Cutting an acyclic C₁₄H₁₆ anion into fragments: lower bounds in the Hubbard model

The neutral parent is C₁₄H₁₆, with the SMILES C=CC(=C)C=CC(C=C)=CC(=C)C=C. Its 14 carbons, numbered in that order, have one π orbital each, and the 13 bonds are 1–2–3–4, 5–6–7–8–9, 10–11–12, 13–14, 3–5, 7–10 and 11–13. The Hamiltonian is H = −t Σ hᵢⱼ + U Σ nᵢ↑nᵢ↓, where hᵢⱼ = Σσ (c†ᵢσ cⱼσ + h.c.) hops along a bond. Here t = 1 and U = 6, so energies are in units of t.

We bound E₀, the lowest energy of this finite lattice model with 15 π electrons, using interacting pieces of at most five atoms.

Bounds are rounded outwards (lower ones down, upper ones up, after a tiny safety margin that can shift even round values). Gaps and percentages come from the printed numbers.

From above, the best determinant found gives 0.854 and a matrix-product state of bond dimension 200 gives E₀ ≤ −1.015, with a hopping energy of −11.0. For a lower bound, put xᵢ = nᵢ − 1 and qᵢ = xᵢ²/2. Since Σxᵢ = 1, the on-site terms equal 6Σqᵢ + 3, and any multiple μ(Σxᵢ − 1) can be subtracted. If H is cut into pieces, E₀ is at least the sum of their lowest eigenvalues, each taken over all electron numbers N and spins S (Anderson's bound).

Start with the bonds. Each term is shared equally among those of the 13 pieces that contain it. Here μ = 3, which leaves a constant of 6. Like pieces share a row.

piece | how many | N, S | energy ≥
−h₁₂ + 6q₁ + 3q₂ − 3x₁ − (3/2)x₂ | 3 | 3, 1/2 | −1.001
−h₂₃ + 3q₂ + 2q₃ − (3/2)x₂ − x₃ | 7 | 2, 0 | −1.125
−h₃₄ + 2q₃ + 6q₄ − x₃ − 3x₄ | 2 | 3, 1/2 | −1.001
−h₅₆ + 3(q₅ + q₆) − (3/2)(x₅ + x₆) | 1 | 2, 0 or 3, 1/2 | −1.001

So E₀ ≥ 6 − 3×1.001 − 7×1.125 − 2×1.001 − 1.001 = −7.881. The pieces' ground states disagree: ⟨q₂⟩ is 0.122 in {2, 3} but 0.250 in {1, 2} (the trial state has 0.066). Moving a little of a term to the piece where it contributes the higher energy raises the sum.

The next table tunes the shares, then adds a free-electron piece that spans the whole graph (its minimum is −Σ|one-electron levels|), and then lets overlapping pieces trade terms Sᵢ·Sⱼ, xᵢxⱼ and longer hops that cancel in the sum. Each entry has its own tuned μ. A piece that lies inside a larger one is dropped.

pieces | how many | atoms in each | equal | tuned | free piece | trades | gap/hopping energy | seconds
bonds | 13 | 2 | −7.415 | −7.376 | −5.678 | −5.678 | 42% | 2.3
stars (an atom and its neighbours) | 9 | 3–4 | −2.910 | −2.118 | −2.118 | −2.100 | 9.9% | 3.5
connected triples | 15 | 3 | −3.813 | −2.861 | −2.861 | −2.835 | 17% | 4.4
connected sets of four | 18 | 4 | −3.144 | −1.965 | −1.965 | −1.763 | 6.8% | 13
bonds with all their neighbours | 8 | 4–5 | −2.531 | −1.544 | −1.544 | −1.430 | 3.8% | 13

For the bonds with all their neighbours, the three steps remove 65%, 0% and 8% of the equal shares' gap.

Here is a whole certificate on the bonds with all their neighbours, with the shares from the column “tuned” rounded. Here μ = 1.8, which leaves a constant of 4.8. One piece is left with no terms. A piece's slack is its mean in the trial state less its bound.

piece | copies | N, S | energy ≥ | slack
−h₁₂ − 0.8h₂₃ − 0.55h₃₄ − 0.35h₃₅ + 6q₁ + 5.5q₂ + 3.3q₃ + 3.4q₄ + q₅ − 1.8x₁ − 1.7x₂ − x₃ − 1.05x₄ − 0.25x₅ | 1 | 5, 1/2 | −1.265 | 0.054
−0.2h₂₃ − 0.45h₃₄ − 0.55h₃₅ − 0.4h₅₆ + 0.5q₂ + 2.55q₃ + 2.6q₄ + 2.95q₅ + 1.25q₆ − 0.1x₂ − 0.75(x₃ + x₄) − 0.9x₅ − 0.5x₆ | 1 | 6, 0 | −0.782 | 0.087
−0.1(h₃₅ + h₆₇) − 0.2h₅₆ + 0.15(q₃ + q₇) + 0.9(q₅ + q₆) − 0.05(x₃ + x₇) − 0.25(x₅ + x₆) | 1 | 4, 0 | −0.238 | 0.045
−0.4h₅₆ − 0.55h₆₇ − 0.2h₇₈ − 0.35h₇,₁₀ + 1.15q₅ + 2.95q₆ + 2.35q₇ + 0.45q₈ + q₁₀ − 0.4x₅ − 0.85x₆ − 0.7x₇ − 0.05x₈ − 0.3x₁₀ | 1 | 5, 1/2 | −0.790 | 0.123
−0.35h₆₇ − 0.8h₇₈ − 0.5h₇,₁₀ − h₈₉ + 0.9q₆ + 3.15q₇ + 5.55q₈ + 6q₉ + 1.4q₁₀ − 0.2x₆ − 0.9x₇ − 1.75x₈ − 1.8x₉ − 0.4x₁₀ | 1 | 5, 1/2 | −1.337 | 0.116
−0.15h₇,₁₀ − 0.3h₁₀,₁₁ − 0.25h₁₁,₁₂ − 0.1h₁₁,₁₃ + 0.35q₇ + 1.5q₁₀ + 1.45q₁₁ + 1.4q₁₂ + 0.2q₁₃ − 0.15x₇ − 0.45(x₁₀ + x₁₁) − 0.4x₁₂ − 0.05x₁₃ | 1 | 6, 0 | −0.389 | 0.054
−0.7h₁₀,₁₁ − 0.75h₁₁,₁₂ − 0.9h₁₁,₁₃ − h₁₃,₁₄ + 2.1q₁₀ + 4.55q₁₁ + 4.6q₁₂ + 5.8q₁₃ + 6q₁₄ − 0.65x₁₀ − 1.35x₁₁ − 1.4x₁₂ − 1.75x₁₃ − 1.8x₁₄ | 1 | 6, 0 | −1.575 | 0.080

So E₀ ≥ 4.8 − 1.265 − 0.782 − 0.238 − 0.790 − 1.337 − 0.389 − 1.575 = −1.576. The slacks add up to 0.559, which is this certificate's gap up to rounding, and 22% of that lies in the piece on {5, 6, 7, 8, 10}. The best entry in the table of all the cuts gives −1.430 ≤ E₀ ≤ −1.015.